# Second-order perturbation theory made rigorous with dressed annihilators: one N–H σ bond and two lone pairs of the molecule NC1(F)NN1Cl

The molecule CH₃ClFN₃ (SMILES NC1(F)NN1Cl, with its heavy atoms numbered from the left). Bond lengths in Å: N1–H7 1.01. We keep 6 electrons in 4 delocalized RHF/6-31G orbitals, named by their main parts, and freeze the other 50. Filled in the mean field: 1 = σ(N1–H7), 2 = sp(N1) − p(Cl), 3 = sp(N1) + p(Cl). Empty: 4 = σ*(N1–H7).

H = Σ h_pq E_pq + ½ Σ (pq|rs) (E_pq E_rs − δ_qr E_ps), where E_pq = a†_p↑ a_q↑ + a†_p↓ a_q↓. It is defined by these rounded integrals, in units of 10 millihartree, with h_pq = h_qp and (pq|rs) = (qp|rs) = (rs|pq). Any others are zero.
h11 = −300, h22 = −236, h33 = −199, h44 = −190, h12 = −4, h13 = −3, h14 = −33, h23 = −40, h24 = 4, h34 = 1
(11|11) = 76, (11|22) = 43, (11|33) = 28, (11|44) = 67, (22|22) = 45, (22|33) = 37, (22|44) = 39, (33|33) = 41, (33|44) = 26, (44|44) = 66
(12|12) = 4, (13|13) = 2, (14|14) = 16, (23|23) = 17, (24|24) = 2, (34|34) = 1
(11|12) = −1, (11|13) = −1, (11|14) = 6, (11|23) = 18, (11|24) = 2, (11|34) = 2, (22|12) = 3, (22|13) = 2, (22|14) = 9, (22|23) = 10, (22|24) = −2, (22|34) = −1, (33|12) = 1, (33|13) = 1, (33|14) = 5, (33|23) = −4, (33|24) = −1, (33|34) = −1, (44|12) = −2, (44|13) = −2, (44|14) = 1, (44|23) = 16, (44|24) = 1, (44|34) = 1
(12|13) = 3, (12|14) = 2, (12|23) = 1, (12|24) = 1, (12|34) = 1, (13|14) = 2, (13|23) = 1, (13|24) = 1, (14|23) = 5, (14|24) = −3, (14|34) = −2, (23|24) = −1, (24|34) = 2

Proved bounds are rounded outwards, and the gaps between them come from the printed numbers. Means, estimates and other approximate numbers below are rounded one at a time, so a list of them can miss its exact total in the last digit, and one that shows as zero may just be small.

The aim is to bound the lowest energy E of 6 electrons from below. The plan, which follows Hastings, is to square operators that annihilate the ground state to first order in the repulsion. Write E12 for E_pq with p = 1 and q = 2, n1 = E11, T12 = E12 + E21, a1 = a_1↑ and |A|² = A†A.

## Normal order about the mean field

The mean-field determinant Φ = |2220⟩ has the energy −922, which is worked out below. Let i and j run over its filled orbitals and a and b over its empty ones, and count holes and excited electrons by x1 = 2 − n1, x2 = 2 − n2, x3 = 2 − n3 and x4 = n4. Then
H = −922 + F + V + V† + W,
where V = ½ Σ (ia|jb) E_ai E_bj excites two electrons:
V = 8 E41² − 3 E41E42 − 2 E41E43 + E42² + 2 E42E43 + 0.5 E43²
W is the rest of the repulsion, written with operators X_pq (p ≤ q) that give zero on Φ: the de-excitations E_ia, the T_ij and T_ab, and δn_p, which is n_p less its value in Φ. It is Σ (pq|rs) X_pq† X_rs, with a factor ½ on each term in which neither X is a de-excitation. That leaves a one-electron operator F. It is the Fock operator, measured from Φ,
88 x1 + 52 x2 + 47 x3 + 55 x4 − T12 − T23 + 2 T24 + T34
less the self-repulsion that W gives to a single hole or excited electron, which is ½ Σ_k (ik|kj) or ½ Σ_c (ac|cb), summed over the orbitals on its own side:
F = 47 x1 + 19 x2 + 17 x3 + 22 x4 + 0.5 T12 + 0.5 T13 + 3.5 T23 + 2 T24 + T34

## A trial state

H is small enough to diagonalize numerically, so we use the ground state and its energy to choose a short trial state, allowing up to seven configurations and 26 determinants in all. For an upper bound, mix these configurations, where |2↑2↓⟩ means a†_1↑ a†_1↓ a†_2↑ a†_3↑ a†_3↓ a†_4↓ acting on the vacuum, and so on:
φ1 = |2220⟩
φ2 = |0222⟩
φ3 = |2↑2↓⟩ − |2↓2↑⟩
φ4 = |↑↓22⟩ − |↓↑22⟩
φ5 = |↑2↓2⟩ − |↓2↑2⟩
φ6 = |22↑↓⟩ − |22↓↑⟩
φ7 = |2↑↓2⟩ − |2↓↑2⟩
The determinant |2220⟩ has the energy −2·300 − 2·236 − 2·199 + 76 + 45 + 41 + 4·43 + 4·28 + 4·37 − 2·4 − 2·2 − 2·17 = −922. By the Slater–Condon rules, the lower triangle of ⟨φi|H + 922|φj⟩ is
φ1: 0
φ2: 16, 192
φ3: 4, −4, 144
φ4: 6, −2, 18, 338
φ5: 4, −2, 12, −16, 344
φ6: 2, −4, −22, 12, 8, 156
φ7: −4, −6, −8, 10, 8, −8, 404
Take ψ = 100 φ1 − 8 φ2 − 3 φ3 − 2 φ4 − φ5 − 2 φ6 + φ7. Then ⟨ψ|H + 922|ψ⟩ = −16700 and ⟨ψ|ψ⟩ = 10102, so E ≤ −922 − 16700/10102 ≤ −923.65.

For comparison, second-order perturbation theory lowers the energy by Σ (ia|jb)(2 (ia|jb) − (ib|ja))/(ε_a + ε_b − ε_i − ε_j). With the diagonal of the Fock matrix as ε, and one term for each set of orbitals, that is 256/286 + 18/250 + 8/245 + 4/214 + 8/209 + 1/204 ≈ 1.06. It is an estimate, and not a bound in either direction.

## Dropping the rest of the repulsion

W gives zero on Φ, so dropping it costs nothing at first order. But it has to be nonnegative, and the factor ½, or the rounding of the integrals, can spoil that. Here |E24|² has the coefficient 2, |E34|² has 1 and each of their cross terms 2, whose square is more than the product. Add a little of some |X|², and pay for that out of F, using |E_ia|² ≤ x_i + x_a, δn_p² ≤ 2 x_p, and T_pq² ≤ 2 x_p + 2 x_q for two filled or two empty orbitals. Where W has some to spare, it can give to F instead, because an integer q has q² ≥ ±q. We tune these amounts numerically for the best bound, together with the weights of the squares in the next section.

Since the δn add up to zero, δn4 can be eliminated, and an exact Cholesky factorization of the coefficients then shows that
W + 0.9 δn1² + 1.3 δn2² + 0.3 δn3² + 0.6 T12² + 0.7 T13² + 2.2|E24|² + 1.6|E34|² − 0.3 δn4² − 4.8(δn1 + δn4)² ≥ 0.
Use (δn1 + δn4)² ≥ −x1 + x4. The terms after W are at most 9.2 x1 + 6 x2 + 3.6 x3 − 1.3 x4, which comes out of F.

## Dressing the annihilators

To first order the ground state is (1 − ½ Σ t_iajb E_ai E_bj) Φ, for some amplitudes t. To that order it is annihilated by a_a + θ_a and by a_i† + θ_i, where
θ_a = Σ t_iajb a_i E_bj (summed over i, j, b) and θ_i = −Σ t_iajb a_a† E_bj (summed over a, j, b).
Square each of these with a weight w_p, and add its partner w_p |θ_p†|², and the same for spin down. The squares contain w_p x_p, which comes out of F. Their cross terms add up to exactly V + V† if
t_iajb = (ia|jb)/(w_i + w_a + w_j + w_b).
What remains is the anticommutator w_p (θ†θ + θθ†), in which the partner has cancelled the terms with six fermion operators. To bound it, expand θ = Σ c_m m, where each m is a different product of three operators that create holes or excited electrons. Each m†m + mm† is at most 1. If m and m′ have no factor in common, m† anticommutes with m′. If they share one or two factors, their cross terms are at most ½ |c c′| or |c c′| times the number of holes and excited electrons in the spin orbitals that they don't share.

The constants add up to the second-order formula with w_a in place of ε_a and −w_i in place of ε_i, so the weights should be as large as F allows. Its coefficients of x, after paying for W, are (37.8, 13, 13.4, 23.3). There are as many holes as excited electrons, so a chemical potential can move any amount from one side to the other. Only the sums w_i + w_a matter, and the tightest limit is about w2 + w4 ≤ 36.3. It can be worth exceeding a limit, but then the leftover one-electron operator goes negative, and that is paid for below. To avoid that, some must also be kept back for the cross terms, and a term b T_pq between two filled or two empty orbitals needs the amounts kept back from them to have a product of about b² or more. We alternate between tuning and adjusting what is kept back for the cross terms, and stop after three adjustments. Tuning the weights numerically, together with the changes to W, gives
w1 = 52, w2 = 6.9, w3 = 10, w4 = 6.9
The second-order formula then gives 256/117.8 + 18/72.7 + 8/75.8 + 4/27.6 + 8/30.7 + 1/33.8 ≈ 2.96.
With Σ for the sum over the two spins, and rounding up,
θ1 = −(16/117.8) a4†E41 + (3/72.7) a4†E42 + (2/75.8) a4†E43
52 Σ (θ1†θ1 + θ1θ1†) ≤ 2.17 + 0.48 x1 + 0.35 x2 + 0.25 x3
θ2 = (3/72.7) a4†E41 − (2/27.6) a4†E42 − (2/30.7) a4†E43
6.9 Σ (θ2†θ2 + θ2θ2†) ≤ 0.16 + 0.04 x1 + 0.06 x2 + 0.06 x3
θ3 = (2/75.8) a4†E41 − (2/30.7) a4†E42 − (1/33.8) a4†E43
10 Σ (θ3†θ3 + θ3θ3†) ≤ 0.12 + 0.03 x1 + 0.04 x2 + 0.03 x3
θ4 = (16/117.8) a1E41 − (3/72.7) a1E42 − (2/75.8) a1E43 − (3/72.7) a2E41 + (2/27.6) a2E42 + (2/30.7) a2E43 − (2/75.8) a3E41 + (2/30.7) a3E42 + (1/33.8) a3E43
6.9 Σ (θ4†θ4 + θ4θ4†) ≤ 0.53 + 0.55 x1 + 0.53 x2 + 0.43 x3

Subtracting all this leaves the one-electron operator
−15.3 x1 + 5.12 x2 + 2.63 x3 + 16.4 x4 + 0.5 T12 + 0.5 T13 + 3.5 T23 + 2 T24 + T34
It is zero in Φ. Filling the lowest eigenvectors of its matrix, with their eigenvalues bounded in exact arithmetic, shows that it is never below −0.57. Hence
E ≥ −922 − 2.17 − 0.16 − 0.12 − 0.53 − 0.57 = −925.55

The lower bound is at most 1.90 below the upper bound. Evaluating each nonnegative part in ψ shows where that slack lies.

| part | slack |
| --- | --- |
| the squares of the dressed operators | 0.86 |
| their partners | 0.02 |
| the bounds on the anticommutators | 0.05 |
| the dropped W, and the bounds on the terms added to it | 0.62 |
| the leftover one-electron operator | 0.35 |

We also tried keeping part of |E14|² back from W and dressing it too, but that didn't raise the bound, so we stay with the simpler proof. For such a try we roughly estimate each de-excitation's gain, and take up to four, in the order of their orbitals, from those whose estimates are over 8% of the largest.

## Result

So −925.55 ≤ E ≤ −923.65 is proved for this Hamiltonian. The window is 1.90 wide (about 19 millihartree), against the 1.65 by which the upper bound lies below the mean-field determinant. Diagonalizing in floating point gives E ≈ −923.70, which isn't part of the proof.

# The same method for one C–H σ bond and one Zn–C σ bond of dimethylzinc

Dimethylzinc (C₂H₆Zn, SMILES C[Zn]C, with its heavy atoms numbered from the left). Bond lengths in Å: Zn–C3 2.04; C3–H7 1.09. We keep 4 electrons in 4 delocalized RHF/def2-SVP orbitals, named by their main parts, and freeze the other 44. Filled in the mean field: 1 = σ(C3–H7) + σ(Zn–C3), 2 = σ(C3–H7) − σ(Zn–C3). Empty: 3 = σ*(Zn–C3), 4 = σ*(C3–H7).

H = Σ h_pq E_pq + ½ Σ (pq|rs) (E_pq E_rs − δ_qr E_ps), where E_pq = a†_p↑ a_q↑ + a†_p↓ a_q↓. It is defined by these rounded integrals, in millihartree, with h_pq = h_qp and (pq|rs) = (qp|rs) = (rs|pq). Any others are zero.
h11 = −2113, h22 = −1699, h33 = −1080, h44 = −1177, h12 = −28, h13 = 187, h14 = −102, h23 = −222, h24 = −79, h34 = 90
(11|11) = 637, (11|22) = 439, (11|33) = 396, (11|44) = 581, (22|22) = 474, (22|33) = 411, (22|44) = 435, (33|33) = 396, (33|44) = 378, (44|44) = 612
(12|12) = 70, (13|13) = 49, (14|14) = 106, (23|23) = 71, (24|24) = 61, (34|34) = 30
(11|12) = 57, (11|13) = −69, (11|14) = 7, (11|23) = 88, (11|24) = −1, (11|34) = −62, (22|12) = −29, (22|13) = −55, (22|14) = 43, (22|23) = 63, (22|24) = 48, (22|34) = 8, (33|12) = −40, (33|13) = −62, (33|14) = 53, (33|23) = 49, (33|24) = 33, (33|34) = 3, (44|12) = 72, (44|13) = −49, (44|14) = −12, (44|23) = 98, (44|24) = 22, (44|34) = −48
(12|13) = 18, (12|14) = −33, (12|23) = 8, (12|24) = −9, (12|34) = −23, (13|14) = −44, (13|23) = −38, (13|24) = −24, (13|34) = 8, (14|23) = 10, (14|24) = 56, (14|34) = 16, (23|24) = 27, (23|34) = −10, (24|34) = 22

The aim is to bound the lowest energy E of 4 electrons from below.

## Normal order about the mean field

The mean-field determinant Φ = |2200⟩ has the energy −4897, which is worked out below. Let i and j run over its filled orbitals and a and b over its empty ones, and count holes and excited electrons by x1 = 2 − n1, x2 = 2 − n2, x3 = n3 and x4 = n4. Then
H = −4897 + F + V + V† + W,
where V = ½ Σ (ia|jb) E_ai E_bj excites two electrons:
V = 24.5 E31² − 44 E31E41 − 38 E31E32 − 24 E31E42 + 53 E41² + 10 E41E32 + 56 E41E42 + 35.5 E32² + 27 E32E42 + 30.5 E42²
W is the rest of the repulsion, written with operators X_pq (p ≤ q) that give zero on Φ: the de-excitations E_ia, the T_ij and T_ab, and δn_p, which is n_p less its value in Φ. That leaves a one-electron operator F. It is the Fock operator, measured from Φ,
668 x1 + 417 x2 + 414 x3 + 688 x4 − T23 − T34
less the self-repulsion that W gives to a single hole or excited electron, which is ½ Σ_k (ik|kj) or ½ Σ_c (ac|cb), summed over the orbitals on its own side:
F = 314.5 x1 + 145 x2 + 201 x3 + 367 x4 + 14 T12 − T23 + 21.5 T34

## A trial state

H is small enough to diagonalize numerically, so we use the ground state and its energy to choose a short trial state, allowing up to seven configurations and 26 determinants in all. For an upper bound, mix these configurations, where |↑↓02⟩ means a†_1↑ a†_2↓ a†_4↑ a†_4↓ acting on the vacuum, and so on:
φ1 = |2200⟩
φ2 = |0202⟩
φ3 = |2020⟩
φ4 = |↑↓02⟩ − |↓↑02⟩
φ5 = |02↑↓⟩ − |02↓↑⟩
φ6 = |2002⟩
φ7 = |↑↓20⟩ − |↓↑20⟩
The determinant |2200⟩ has the energy −2·2113 − 2·1699 + 637 + 474 + 4·439 − 2·70 = −4897. By the Slater–Condon rules, the lower triangle of ⟨φi|H + 4897|φj⟩ is
φ1: 0
φ2: 106, 1849
φ3: 71, 0, 1030
φ4: −112, 62, 0, 3434
φ5: −88, 62, 0, −44, 3368
φ6: 61, 70, 30, 234, 0, 1678
φ7: 76, 0, −26, 60, −112, 0, 2648
Take ψ = 100 φ1 − 6 φ2 − 7 φ3 + 4 φ4 + 3 φ5 − 4 φ6 − 3 φ7. Then ⟨ψ|H + 4897|ψ⟩ = −219658 and ⟨ψ|ψ⟩ = 10169, so E ≤ −4897 − 219658/10169 ≤ −4918.6.

For comparison, second-order perturbation theory lowers the energy by Σ (ia|jb)(2 (ia|jb) − (ib|ja))/(ε_a + ε_b − ε_i − ε_j). With the diagonal of the Fock matrix as ε, and one term for each set of orbitals, that is 2401/2164 + 3872/2438 + 2888/1913 + 3664/2187 + 11236/2712 + 6272/2461 + 5041/1662 + 1458/1936 + 3721/2210 ≈ 18.0.

## Dropping the rest of the repulsion

W gives zero on Φ, so dropping it costs nothing at first order. But it has to be nonnegative, and the factor ½, or the rounding of the integrals, can spoil that. Add a little of some |X|², and pay for that out of F, using |E_ia|² ≤ x_i + x_a, δn_p² ≤ 2 x_p, and T_pq² ≤ 2 x_p + 2 x_q for two filled or two empty orbitals. Where W has some to spare, it can give to F instead, because an integer q has q² ≥ ±q.

Since the δn add up to zero, δn4 can be eliminated, and an exact Cholesky factorization of the coefficients then shows that
W + 21|E13|² + 30|E24|² + T34² − 2 δn3² − 3(δn1 + δn4)² − 3(δn2 + δn3)² ≥ 0.
Use (δn1 + δn4)² ≥ −x1 + x4 and (δn2 + δn3)² ≥ x2 − x3. The terms after W are at most 24 x1 + 27 x2 + 24 x3 + 29 x4, which comes out of F.

## Dressing the annihilators

The constants add up to the second-order formula with w_a in place of ε_a and −w_i in place of ε_i, so the weights should be as large as F allows. Its coefficients of x, after paying for W, are (290.5, 118, 177, 338). Only the sums w_i + w_a matter, and the tightest limit is about w2 + w3 ≤ 295. It can be worth exceeding a limit, but then the leftover one-electron operator goes negative, and that is paid for below. Tuning the weights numerically, together with the changes to W, gives
w1 = 260, w2 = 92, w3 = 92, w4 = 246
The second-order formula then gives 2401/704 + 3872/858 + 2888/536 + 3664/690 + 11236/1012 + 6272/844 + 5041/368 + 1458/522 + 3721/676 ≈ 59.2.
With Σ for the sum over the two spins, and rounding up,
θ1 = −(49/704) a3†E31 + (44/858) a3†E41 + (38/536) a3†E32 + (24/690) a3†E42 + (44/858) a4†E31 − (106/1012) a4†E41 − (10/690) a4†E32 − (56/844) a4†E42
260 Σ (θ1†θ1 + θ1θ1†) ≤ 17.9 + 8.5 x1 + 10.9 x2 + 16.2 x3 + 16.4 x4
θ2 = (38/536) a3†E31 − (10/690) a3†E41 − (71/368) a3†E32 − (27/522) a3†E42 + (24/690) a4†E31 − (56/844) a4†E41 − (27/522) a4†E32 − (61/676) a4†E42
92 Σ (θ2†θ2 + θ2θ2†) ≤ 11.8 + 5.1 x1 + 4.3 x2 + 8.3 x3 + 8.2 x4
θ3 = (49/704) a1E31 − (44/858) a1E41 − (38/536) a1E32 − (24/690) a1E42 − (38/536) a2E31 + (10/690) a2E41 + (71/368) a2E32 + (27/522) a2E42
92 Σ (θ3†θ3 + θ3θ3†) ≤ 11.3 + 8.4 x1 + 8.5 x2 + 3.8 x3 + 4.5 x4
θ4 = −(44/858) a1E31 + (106/1012) a1E41 + (10/690) a1E32 + (56/844) a1E42 − (24/690) a2E31 + (56/844) a2E41 + (27/522) a2E32 + (61/676) a2E42
246 Σ (θ4†θ4 + θ4θ4†) ≤ 18.3 + 17.7 x1 + 17.5 x2 + 10 x3 + 8.2 x4

Subtracting all this leaves the one-electron operator
−9.2 x1 − 15.2 x2 + 46.7 x3 + 54.7 x4 + 14 T12 − T23 + 21.5 T34
It is zero in Φ. Filling the lowest eigenvectors of its matrix, with their eigenvalues bounded in exact arithmetic, shows that it is never below −0.4. Hence
E ≥ −4897 − 17.9 − 11.8 − 11.3 − 18.3 − 0.4 = −4956.7

The lower bound is at most 38.1 below the upper bound.

| part | slack |
| --- | --- |
| the squares of the dressed operators | 24.5 |
| their partners | 0.4 |
| the bounds on the anticommutators | 3.0 |
| the dropped W, and the bounds on the terms added to it | 8.8 |
| the leftover one-electron operator | 1.4 |

We also tried keeping parts of |E13|², |E14|², |E23|² and |E24|² back from W and dressing them too, but that raised the bound by only about 0.6, so we stay with the simpler proof.

## Result

So −4956.7 ≤ E ≤ −4918.6 is proved for this Hamiltonian. The window is 38.1 millihartree wide, against the 21.6 by which the upper bound lies below the mean-field determinant. Diagonalizing in floating point gives E ≈ −4922.9, which isn't part of the proof.

# The same method for one C–H σ bond and one Zn–C σ bond of dimethylzinc with its C3–H9 bond stretched to 2.15 Å

Dimethylzinc (C₂H₆Zn, SMILES C[Zn]C, with its heavy atoms numbered from the left), with its C3–H9 bond stretched from 1.09 to 2.15 Å. Bond lengths in Å: Zn–C3 2.04; C3–H7 1.09. We keep 4 electrons in 4 delocalized RHF/def2-SVP orbitals, named by their main parts, and freeze the other 44. Filled in the mean field: 1 = σ(C3–H7) + σ(Zn–C3), 2 = σ(C3–H7) − σ(Zn–C3). Empty: 3 = σ*(Zn–C3) − σ*(C3–H7), 4 = σ*(Zn–C3) + σ*(C3–H7).

H = Σ h_pq E_pq + ½ Σ (pq|rs) (E_pq E_rs − δ_qr E_ps), where E_pq = a†_p↑ a_q↑ + a†_p↓ a_q↓. It is defined by these rounded integrals, in millihartree, with h_pq = h_qp and (pq|rs) = (qp|rs) = (rs|pq). Any others are zero.
h11 = −2222, h22 = −1799, h33 = −1011, h44 = −1169, h12 = −31, h13 = 214, h14 = −77, h23 = −166, h24 = −120, h34 = 181
(11|11) = 635, (11|22) = 465, (11|33) = 406, (11|44) = 548, (22|22) = 493, (22|33) = 393, (22|44) = 449, (33|33) = 359, (33|44) = 374, (44|44) = 557
(12|12) = 86, (13|13) = 64, (14|14) = 82, (23|23) = 49, (24|24) = 78, (34|34) = 54
(11|12) = 60, (11|13) = −77, (11|14) = 8, (11|23) = 71, (11|24) = 15, (11|34) = −95, (22|12) = −30, (22|13) = −63, (22|14) = 25, (22|23) = 45, (22|24) = 62, (22|34) = −10, (33|12) = −28, (33|13) = −60, (33|14) = 26, (33|23) = 30, (33|24) = 29, (33|34) = −13, (44|12) = 66, (44|13) = −46, (44|14) = −16, (44|23) = 71, (44|24) = 33, (44|34) = −83
(12|13) = 22, (12|14) = −28, (12|23) = 10, (12|24) = −20, (12|34) = −51, (13|14) = −48, (13|23) = −27, (13|24) = −44, (13|34) = 3, (14|23) = −12, (14|24) = 51, (14|34) = 21, (23|24) = 18, (23|34) = −22, (24|34) = 21

The aim is to bound the lowest energy E of 4 electrons from below.

## Normal order about the mean field

The mean-field determinant Φ = |2200⟩ has the energy −5226, which is worked out below. Let i and j run over its filled orbitals and a and b over its empty ones, and count holes and excited electrons by x1 = 2 − n1, x2 = 2 − n2, x3 = n3 and x4 = n4. Then
H = −5226 + F + V + V† + W,
where V = ½ Σ (ia|jb) E_ai E_bj excites two electrons:
V = 32 E31² − 48 E31E41 − 27 E31E32 − 44 E31E42 + 41 E41² − 12 E41E32 + 51 E41E42 + 24.5 E32² + 18 E32E42 + 39 E42²
W is the rest of the repulsion, written with operators X_pq (p ≤ q) that give zero on Φ: the de-excitations E_ia, the T_ij and T_ab, and δn_p, which is n_p less its value in Φ. That leaves a one-electron operator F. It is the Fock operator, measured from Φ,
743 x1 + 462 x2 + 474 x3 + 665 x4 − T12 + T13 + T14 − T23 + T34
less the self-repulsion that W gives to a single hole or excited electron, which is ½ Σ_k (ik|kj) or ½ Σ_c (ac|cb), summed over the orbitals on its own side:
F = 382.5 x1 + 172.5 x2 + 267.5 x3 + 359.5 x4 + 14 T12 + T13 + T14 − T23 + 49 T34

## A trial state

H is small enough to diagonalize numerically, so we use the ground state and its energy to choose a short trial state, allowing up to seven configurations and 26 determinants in all. For an upper bound, mix these configurations, where |↑↓02⟩ means a†_1↑ a†_2↓ a†_4↑ a†_4↓ acting on the vacuum, and so on:
φ1 = |2200⟩
φ2 = |2002⟩
φ3 = |↑↑↓↓⟩ + |↑↓↑↓⟩ − 2|↑↓↓↑⟩ − 2|↓↑↑↓⟩ + |↓↑↓↑⟩ + |↓↓↑↑⟩
φ4 = |0202⟩
φ5 = |↑↓02⟩ − |↓↑02⟩
φ6 = |02↑↓⟩ − |02↓↑⟩
φ7 = |0220⟩
The determinant |2200⟩ has the energy −2·2222 − 2·1799 + 635 + 493 + 4·465 − 2·86 = −5226. By the Slater–Condon rules, the lower triangle of ⟨φi|H + 5226|φj⟩ is
φ1: 0
φ2: 78, 1664
φ3: 264, −42, 20040
φ4: 82, 86, −306, 1980
φ5: −102, 220, −150, 40, 3618
φ6: −96, 0, −444, 120, −116, 3852
φ7: 64, 0, −42, 54, 0, 260, 1932
Take ψ = 500 φ1 − 24 φ2 − 6 φ3 − 21 φ4 + 16 φ5 + 14 φ6 − 18 φ7. Then ⟨ψ|H + 5226|ψ⟩ = −4762532 and ⟨ψ|ψ⟩ = 252677, so E ≤ −5226 − 4762532/252677 ≤ −5244.8.

For comparison, second-order perturbation theory lowers the energy by Σ (ia|jb)(2 (ia|jb) − (ib|ja))/(ε_a + ε_b − ε_i − ε_j). With the diagonal of the Fock matrix as ε, and one term for each set of orbitals, that is 4096/2434 + 4608/2625 + 1458/2153 + 6208/2344 + 6724/2816 + 5202/2535 + 2401/1872 + 648/2063 + 6084/2254 ≈ 15.5.

## Dropping the rest of the repulsion

W gives zero on Φ, so dropping it costs nothing at first order. But it has to be nonnegative, and the factor ½, or the rounding of the integrals, can spoil that. Add a little of some |X|², and pay for that out of F, using |E_ia|² ≤ x_i + x_a, δn_p² ≤ 2 x_p, and T_pq² ≤ 2 x_p + 2 x_q for two filled or two empty orbitals. Where W has some to spare, it can give to F instead, because an integer q has q² ≥ ±q.

Since the δn add up to zero, δn4 can be eliminated, and an exact Cholesky factorization of the coefficients then shows that
W + δn1² + 16|E13|² + 28|E24|² + 2 T34² − 4 δn3² − (δn1 + δn4)² ≥ 0.
Use (δn1 + δn4)² ≥ −x1 + x4. The terms after W are at most 19 x1 + 28 x2 + 16 x3 + 31 x4, which comes out of F.

## Dressing the annihilators

The constants add up to the second-order formula with w_a in place of ε_a and −w_i in place of ε_i, so the weights should be as large as F allows. Its coefficients of x, after paying for W, are (363.5, 144.5, 251.5, 328.5). Only the sums w_i + w_a matter, and the tightest limit is about w2 + w3 ≤ 396. It can be worth exceeding a limit, but then the leftover one-electron operator goes negative, and that is paid for below. Tuning the weights numerically, together with the changes to W, gives
w1 = 349, w2 = 131, w3 = 131, w4 = 219
The second-order formula then gives 4096/960 + 4608/1048 + 1458/742 + 6208/830 + 6724/1136 + 5202/918 + 2401/524 + 648/612 + 6084/700 ≈ 44.0.
With Σ for the sum over the two spins, and rounding up,
θ1 = −(64/960) a3†E31 + (48/1048) a3†E41 + (27/742) a3†E32 + (44/830) a3†E42 + (48/1048) a4†E31 − (82/1136) a4†E41 + (12/830) a4†E32 − (51/918) a4†E42
349 Σ (θ1†θ1 + θ1θ1†) ≤ 15.9 + 8 x1 + 10.2 x2 + 15.5 x3 + 16 x4
θ2 = (27/742) a3†E31 + (12/830) a3†E41 − (49/524) a3†E32 − (18/612) a3†E42 + (44/830) a4†E31 − (51/918) a4†E41 − (18/612) a4†E32 − (78/700) a4†E42
131 Σ (θ2†θ2 + θ2θ2†) ≤ 8.4 + 4.3 x1 + 3.5 x2 + 6.7 x3 + 6.5 x4
θ3 = (64/960) a1E31 − (48/1048) a1E41 − (27/742) a1E32 − (44/830) a1E42 − (27/742) a2E31 − (12/830) a2E41 + (49/524) a2E32 + (18/612) a2E42
131 Σ (θ3†θ3 + θ3θ3†) ≤ 6.2 + 5.4 x1 + 5.6 x2 + 2.8 x3 + 3.5 x4
θ4 = −(48/1048) a1E31 + (82/1136) a1E41 − (12/830) a1E32 + (51/918) a1E42 − (44/830) a2E31 + (51/918) a2E41 + (18/612) a2E32 + (78/700) a2E42
219 Σ (θ4†θ4 + θ4θ4†) ≤ 13.7 + 12.8 x1 + 12.5 x2 + 7 x3 + 5.8 x4

Subtracting all this leaves the one-electron operator
−16 x1 − 18.3 x2 + 88.5 x3 + 77.7 x4 + 14 T12 + T13 + T14 − T23 + 49 T34
It is zero in Φ. Filling the lowest eigenvectors of its matrix, with their eigenvalues bounded in exact arithmetic, shows that it is never below −0.3. Hence
E ≥ −5226 − 15.9 − 8.4 − 6.2 − 13.7 − 0.3 = −5270.5

The lower bound is at most 25.7 below the upper bound.

| part | slack |
| --- | --- |
| the squares of the dressed operators | 16.6 |
| their partners | 0.3 |
| the bounds on the anticommutators | 1.5 |
| the dropped W, and the bounds on the terms added to it | 6.4 |
| the leftover one-electron operator | 0.8 |
| rounding of the total and of the rows above | 0.1 |

We also tried keeping parts of |E13|², |E14|², |E23|² and |E24|² back from W and dressing them too, but that didn't raise the bound, so we stay with the simpler proof.

## Result

So −5270.5 ≤ E ≤ −5244.8 is proved for this Hamiltonian. The window is 25.7 millihartree wide, against the 18.8 by which the upper bound lies below the mean-field determinant. Diagonalizing in floating point gives E ≈ −5247.9, which isn't part of the proof.